Sturmian bounds for LiH₁₀¹²⁺ as a centred pentagonal antiprism

Nucleus 1 (charge 3) is at (0,0,0); nuclei 2–6 (charge 1) are at height z = 1.2, 0.85 from the z axis, at azimuths 0°, 72°, …, 288°; nuclei 7–11 (charge 1) are at height z = −1.2, 0.85 from the z axis, at azimuths 36°, 108°, …, 324°. They are held fixed. An electron in ℝ³, at distances r₁, …, r₁₁ from them, has H = −½Δ − 3/r₁ − 1/r₂ − … − 1/r₁₁ in atomic units. We enclose its ground energy E.

Bounds are rounded outwards (lower ones down, upper ones up), and the ratios Mv/v up for E's lower bound and down for its upper one. Gaps and percentages of −E come from the printed bounds.

The point group D₅d makes the sites within {2–11} equivalent. The table gives the distances Rᵢⱼ, the potential of the other charges Zⱼ, and ⟨H⟩ (rounded up) in each nucleus's own 1s orbital. Distances, overlaps and matrices are shown rounded, but used unrounded.
site | to 1 | to 2–11 | Σ Zⱼ/Rᵢⱼ | 1s energy
1 | – | 1.47 (×10) | 6.80 | −11.2
2 | 1.47 | 0.999 (×2), 1.62 (×2), 2.46 (×2), 2.77 (×2), 2.94 | 7.16 | −6.68
Site 1 gives E ≤ −11.2, and merging all 13 units of charge gives E ≥ −84.5.

In the inner product of −½Δ + k²/2, k/rᵢ = Σₙ Pᵢₙ/n, where Pᵢₙ projects on the n² Sturmians of shell n about site i (hydrogen orbitals, all with exponent k). So H ≥ −k²/2 exactly when K = Σ ZᵢPᵢₙ/n is at most k (Birman–Schwinger). Past shell N, replacing 1/n by 1/(N+1) raises K and gives a lower bound on E, while replacing it by 0 gives an upper bound. As Σₙ Pᵢₙ = 1, either leaves a finite matrix.

For N = 1, K ≤ 6.5 + ½Σ ZᵢPᵢ₁, and that sum's nonzero eigenvalues are those of Mᵢⱼ = S(Rᵢⱼ)Zⱼ, with the overlap S(R) = (1+kR)e^(−kR). For a positive v, the top one lies between the least and greatest (Mv)ᵢ/vᵢ (Collatz–Wielandt). At k = 8.1, S(0.999) = 0.0028 and the rest are under 0.0005. With v = 1 the greatest ratio is 3.001. So K ≤ 6.5 + 3.001/2 ≤ 8.1, and E ≥ −32.805.
For the upper bound, K ≥ Σ ZᵢPᵢ₁. At k = 3, S(0.999) = 0.199, S(1.47) = 0.066, S(1.62) = 0.046, S(2.46) = 0.0053, S(2.77) = 0.0023 and S(2.94) = 0.0014. Here are M, with its columns summed over equivalent sites, and a v:
M | 1 | 2–11 | v | Mv/v
1 | 3 | 0.657 | 8 | 3.082
2 | 0.197 | 1.507 | 1 | 3.083
So K reaches 3.082 ≥ 3, and E ≤ −4.5.

More shells, with k tuned, give these bounds in interval arithmetic. Only functions invariant under D₅d are needed, as the ground state is positive.
N | functions | tail 13/(N+1) | lower | upper | gap/(−E) | time
1 | 2 | 13/2 | −32.1 | −4.7 | 243% | 30 ms
2 | 6 | 13/3 | −20.1 | −5.8 | 127% | 20 ms
3 | 14 | 13/4 | −15.2 | −7.5 | 68% | 20 ms
4 | 26 | 13/5 | −12.9 | −9.0 | 35% | 20 ms
6 | 68 | 13/7 | −11.71 | −10.82 | 7.9% | 40 ms
8 | 142 | 13/9 | −11.48 | −11.10 | 3.4% | 70 ms
12 | 420 | 1 | −11.37 | −11.24 | 1.2% | 0.4 s
16 | 930 | 13/17 | −11.340 | −11.282 | 0.51% | 1.8 s
20 | 1742 | 13/21 | −11.330 | −11.297 | 0.29% | 10 s
From N = 12 to 20 the gap falls like N^−2.7. The upper bound passes site 1's −11.2 by N = 12. An uncertified Ritz calculation in 482 Gaussians gives −11.317.

A cut only misprices the weight beyond it. Here, uncertified, are the N = 20 trial state's weights ⟨Pᵢₙ⟩ in percent, the Gaussians' ⟨1/rᵢ⟩ = −∂E/∂Zᵢ, and the same derivative of the N = 2 lower bound.
site | n=1 | 2 | 3 | 4 | 5 | 6 | 7 | n>7 | ⟨1/rᵢ⟩ | at N=2
1 | 79.9 | 17.6 | 2.1 | 0.4 | <0.1 | <0.1 | <0.1 | <0.1 | 2.98 | 6.33
2 | 0.2 | 1.9 | 9.2 | 23.7 | 29.4 | 15.8 | 6.0 | 13.8 | 0.684 | 2.11
So ⟨−½Δ⟩ ≈ −11.32 + 3×2.98 + 10×0.684 ≈ 4.5. Cutting only some sites from 12 shells to 2 drops the lower bound from −11.37 to −20.06 for {2–11} (77% of −E) and −11.38 for {1} (0.089%).

Multiplying every length by t, at N = 12, with the nuclear repulsion U ≥ 45.97/t:
t | E | gap/(−E) | E + U at least
0.25 | [−28.798, −28.785] | 0.045% | 155
0.5 | [−17.964, −17.934] | 0.17% | 73.9
0.75 | [−13.619, −13.553] | 0.49% | 47.6
1 | [−11.37, −11.24] | 1.2% | 34.6
1.25 | [−10.04, −9.82] | 2.2% | 26.7
1.5 | [−9.17, −8.86] | 3.5% | 21.4
2 | [−8.16, −7.59] | 7.5% | 14.8
E rises with t (Lieb–Simon), so each row's lower bound holds out to the next, starting from −84.5 at t = 0. That keeps E + U above Li²⁺'s −4.5 for all t ≤ 2.